From density inequalities to an energy bound: Au⁴⁸⁺

Au⁴⁸⁺ (gallium-like gold) has 31 electrons and a fixed nucleus, with H = Σᵢ(−½∇ᵢ² − 79/rᵢ) + W (continuum, nonrelativistic, atomic units), where W sums 1/rᵢⱼ over 465 pairs. A state with density ρ has kinetic energy T ≥ K∫ρ^(5/3) with K = 2.235 (Lieb–Thirring, with Frank, Hundertmark, Jex and Nam's constant), and ⟨W⟩ ≥ D(ρ) − C∫ρ^(4/3) with C = 1.68 (Lieb–Oxford), where D is the Hartree energy. Use them to bound Au⁴⁸⁺'s lowest energy E.

Bounds are rounded outwards (lower ones down, upper ones up). Gaps and percentages come from the printed numbers.

The Hartree–Fock determinant [Ar] 3d¹⁰ 4s² 4p ²P° gives E ≤ −16222. It has T = 16223 against K∫ρ^(5/3) = 11997, and a repulsion 244 below its Hartree energy against the allowance C∫ρ^(4/3) = 527 (ρ spherically averaged). So Lieb–Thirring gives away 4226, or 26% of T, and Lieb–Oxford 283.

Without W, Lieb–Thirring gives E ≥ −1.471 × 79² × 31^(1/3) ≥ −28840, where the exact shells give −79²(2/2 + 8/8 + 18/18 + 3/32) ≥ −19309. To keep W, use D(ρ) ≥ ∫Vρ − D(σ), which drops D(ρ − σ) ≥ 0. Here σ is a sum of Gaussians of charges q and radii a, with the potential V = Σq erf(r/a)/r. Then E ≥ 31μ − D(σ) + ∫min[Kρ^(5/3) − Cρ^(4/3) − (79/r − V + μ)ρ], minimized over ρ at each point. With (q, a) = (0.34, 0.0034), (2.2, 0.016), (7.5, 0.05), (20.8, 0.13) and μ = −150, E ≥ −25150. That is still 5841 below the bare shells.

Instead, apply Lieb–Thirring only to a share ε of T, just to tame the concave term, and keep the rest exact. As f(ρ) = εKρ^(5/3) − Cρ^(4/3) ≥ −C²ρ/(4εK), that costs about εT + 31C²/(4εK) = 16223ε + 9.79/ε, which suggests ε ≈ 0.025. The full bound is best at ε = 0.024, which leaves 31 electrons in h = −0.488∇² − 79/r + V − C²/(0.096K), a shift of about 13.2. Then (q, a) = (1.2, 0.011), (5.9, 0.045), (19.2, 0.14), (4.6, 0.29) gives D(σ) ≤ 3102.51 (the unrounded sum of self-energies near 52.2, 309, 1050, 29.1 and cross terms near 172, 185, 21.5, 869, 104, 309) and, per electron, the lower bounds 1s² −2829.56, 2s² −553.94, 2p⁶ −535.85, 3s² −202.86, 3p⁶ −194.75, 3d¹⁰ −180.06, 4s² −108.34, 4p −104.82, so E ≥ −13678.42 − 3102.51 ≥ −16781.

A better line under f is a tangent to its convex envelope g, taken at the local value of σ: f(ρ) ≥ g(σ) + g′(σ)(ρ − σ). For ε = 0.032, g = f above ρ = (C/(2εK))³ = 1620, where the determinant has about 8.4 electrons. Now h = −0.484∇² − 79/r + V + g′(σ), with (q, a) = (0.16, 0.0057), (1.2, 0.013), (5.9, 0.047), (19.2, 0.14), (4.5, 0.3). The tables give its terms at a few radii (adding V's parts as rounded), and then its filled levels beside the unscreened ones.

r | σ | V | g′(σ)
0.01 | 72500 | 16 + 87 + 140 + 154 + 17 = 414 | 114
0.02 | 19000 | 8 + 58 + 134 + 154 + 17 = 371 | 25.1
0.05 | 4430 | 3 + 24 + 102 + 148 + 17 = 294 | −4.64
0.1 | 892 | 2 + 12 + 59 + 132 + 16 = 221 | −9.87
0.2 | 182 | 0.8 + 6.0 + 29.5 + 91.8 + 14.7 = 142.8 | −9.87
0.5 | 1.86 | 0.3 + 2.4 + 11.8 + 38.4 + 8.8 = 61.7 | −9.87
1 | under 0.001 | 0.2 + 1.2 + 5.9 + 19.2 + 4.5 = 31.0 | −9.87

subshell | electrons | −79²/(1.936n²) | determinant's orbital energy | level ≥
1s | 2 | −3224 | −2799 | −2772.77
2s | 2 | −806 | −548 | −547.87
2p | 6 | −806 | −530 | −532.36
3s | 2 | −358 | −195 | −199.63
3p | 6 | −358 | −187 | −192.16
3d | 10 | −358 | −172 | −178.23
4s | 2 | −201 | −96.2 | −105.26
4p | 1 | −201 | −93.0 | −101.96

With D(σ) ≤ 3111.78 (the unrounded sum of self-energies near 1.79, 44.2, 295, 1050, 26.9 and cross terms near 15.3, 22.5, 24.7, 2.71, 164, 185, 20.3, 866, 98.7, 294) and ∫[σg′(σ) − g(σ)] ≤ 111.10, E ≥ −13482.44 − 3111.78 − 111.10 ≥ −16706. Other shares, with σ refitted, give:

ε | constant shift: E ≥ | tangent: E ≥ | gain
0.008 | −17333 | −17332 | 1
0.02 | −16796 | −16762 | 34
0.06 | −17164 | −16784 | 380
0.1 | −17854 | −16958 | 896

Evaluating each step in the determinant splits the gap (uncertified):

step | constant, ε = 0.024 | tangent, ε = 0.032
Lieb–Oxford | 283.0 | 283.0
Lieb–Thirring on εT | 101.4 | 135.2
replacing f by a line | 168.4 | 60.2
D(ρ − σ) | 0.3 | 0.3
the rest (orbital relaxation, mesh and rounding) | 5.9 | 5.3

The pointwise, constant and tangent bounds miss the determinant by 55%, 3.4% and 3.0% of its energy. In the last, Lieb–Oxford causes 58% of the gap. The bound −16706 closes 84% of the bare shells' gap. Onsager's smearing, which needs no share of T, gives the best bound, E ≥ −16450. The pointwise, constant and tangent bounds took 0.5, 1 and 7 seconds, but the constant one started from the σ of Onsager's bound, which took 4.